The π population of Cl1 in ClCHCHCHCH₂ from density matrices under an energy cap

C₄H₅Cl is the planar all-trans zigzag Cl–CH–CH–CH–CH₂, numbered 1 to 5 in that order. Its chain bonds lie in the yz plane at ±30° to +y, with the even atoms towards +z, and all its angles are 120°. It has Cl1–C2 = 1.74, C2–C3 = 1.35, C3–C4 = 1.46, C4–C5 = 1.35 and C–H = 1.09 Å. Ĥ is the Coulomb Hamiltonian of 6 π electrons (40 more are frozen) in 5 orbitals: π₁² π₂² π₃² of Hartree–Fock (RHF) in cc-pVDZ, and the 2 virtual π combinations closest to the STO-3G space. Its rounded integrals define a finite-basis problem, not the continuum one. Energies are in mEh, with totals counted from E(RHF) = −613.852 Eh. The Fock levels are π₁ −513 (57% on Cl1), π₂ −435 (32% on C4), π₃ −320 (29% on C5), π₄ 196 and π₅ 362 (36% on C4). Percentages are uncertified weights of orbitals on atoms and, below, of vectors in excitations i → a of the RHF determinant (only the largest are listed).

ψ is the lowest of 50 ¹A′ states (in Cs), and A is the π population of Cl1, the number of electrons in its atomic orbital. Operators are projected on these states. Atomic orbitals are the valence STO-3G functions, projected on the active orbitals and Löwdin-orthogonalized. Enclose ⟨A⟩ in ψ by semidefinite programs over the 190 elements of the one- and two-electron density matrices, given the electron number N, the spin S and an upper bound U on the energy. Bounds are rounded outwards. Widths are taken from the printed bounds; other table entries, intermediate steps and diagnostics use unrounded values.

The one-electron matrix of A has the rounded eigenvalues 0 (×4), 1. Filling the unrounded ones from either end with 3 pairs gives A₋ = 0 ≤ A ≤ A₊ = 2. Shell by shell, RHF gives 2×0.5694 (π₁) + 2×0.2812 (π₂) + 2×0.1274 (π₃) ≈ 1.956. Every state has ⟨O†O⟩ ≥ 0 for O ~ aa (D), a†a† (Q) and a†a (G), and ⟨O†O + OO†⟩ ≥ 0 for aaa (T1) and a†aa (T2). For O ~ a†a that keep its spin and spatial symmetry, the eigenstate ψ also obeys 10 Brillouin equations ⟨[Ĥ, O]⟩ = 0 (B) and, being the lowest, stability, ⟨[O†, [Ĥ, O]]⟩ ≥ 0 (St). So ⟨A⟩ lies between the extremes of A over all density matrices that pass these tests and have ⟨Ĥ⟩ ≤ U; no gap is needed. With U = −51.81, from full CI, verified dual solutions give these intervals, whose widths are in units of 0.00315, the distance from RHF's 1.95600 to the uncertified true 1.95915:
conditions | largest block | seconds | energy ≥ | ⟨A⟩ | width
D and occupations ≤ 2 | 15 | 0.22 | −1194 | [0.05, A₊] | 620
DQ | 15 | 0.33 | −70 | [1.84, A₊] | 51
DQG | 25 | 0.55 | −53.1 | [1.936, 1.977] | 13
DQG + B | 25 | 0.53 | −53.1 | [1.9530, 1.9612] | 2.6
DQG + T1 + T2 | 125 | 5.2 | −51.818 | [1.9575, 1.9607] | 1.0
DQG + T1 + T2 + B | 125 | 5.3 | −51.818 | [1.95887, 1.95941] | 0.17

B removes 80% of the DQG width. It cannot raise the energy bound, since the relaxed set is closed under orbital rotations. T1 and T2 take the distance from that bound to U from 1.29 to 0.008, for which a square-root law predicts a width of 0.041×√(0.008/1.29) ≈ 0.0032; it is 0.0032. Keeping occupations between 0 and 2, DQG + B gives [1.950, 1.962] without D, [1.935, 1.963] without Q and [1.902, 1.965] without G.

On states of this N and S, with the squares O†O sorted by O's spin, the DQG certificates read, with rounded multipliers, A − 1.936 ⪰ 0.0101(U − Ĥ) + squares, whose mean in ψ includes 34% from singlet G, 23% from triplet G and 22% from singlet Q; and 1.977 − A ⪰ 0.00618(U − Ĥ) + squares, whose mean in ψ includes 38% from singlet G, 23% from triplet G and 21% from singlet D. DQG's extreme one-electron density matrices (uncertified) differ most in:
element | of A | at the minimum | in ψ | at the maximum
π₁–π₄ | 0.1 | −0.037 | 0.004 | 0.054
π₂–π₄ | 0.07 | −0.032 | 0.011 | 0.036
π₃–π₄ | 0.047 | −0.028 | −0.002 | 0.025
π₁–π₅ | 0.05 | −0.017 | 0.005 | 0.025
The minimum has |⟨[Ĥ, O]⟩| = 46 for the rotation of π₁ into π₄, and a violated doublet T2 condition, led by a†(π₃) a(π₂) a(π₄). The maximum has |⟨[Ĥ, O]⟩| = 45 for the rotation of π₁ into π₄, and a violated doublet T2 condition, led by a†(π₃) a(π₂) a(π₄).

Looser caps give these intervals, beside the extremes over genuine states under the same cap:
cap U | all ¹A′ states (uncertified) | DQG | DQG + B | DQG + B + St
none | – | [A₋, A₊] | [0.00, 2.00] | [0.74, 1.99]
0 (RHF) | [1.74, 2.00] | [1.72, A₊] | [1.83, 1.97] | [1.83, 1.97]
−50.1 (CISD) | [1.932, 1.979] | [1.922, 1.985] | [1.948, 1.962] | [1.948, 1.962]
−51.81 (full CI) | [1.9576, 1.9607] | [1.936, 1.977] | [1.9530, 1.9612] | [1.9530, 1.9608]

Under the RHF and CISD caps, DQG + B gives a narrower interval than perfect knowledge of which density matrices belong to states would. With no cap, B and St leave 62% of DQG's interval, and B alone 100%. The RHF value, 1.956002, is first excluded by DQG + T1 + T2, and DQG + T1 + T2 + B proves that correlation in this space raises ⟨A⟩ by 0.00286 to 0.00341.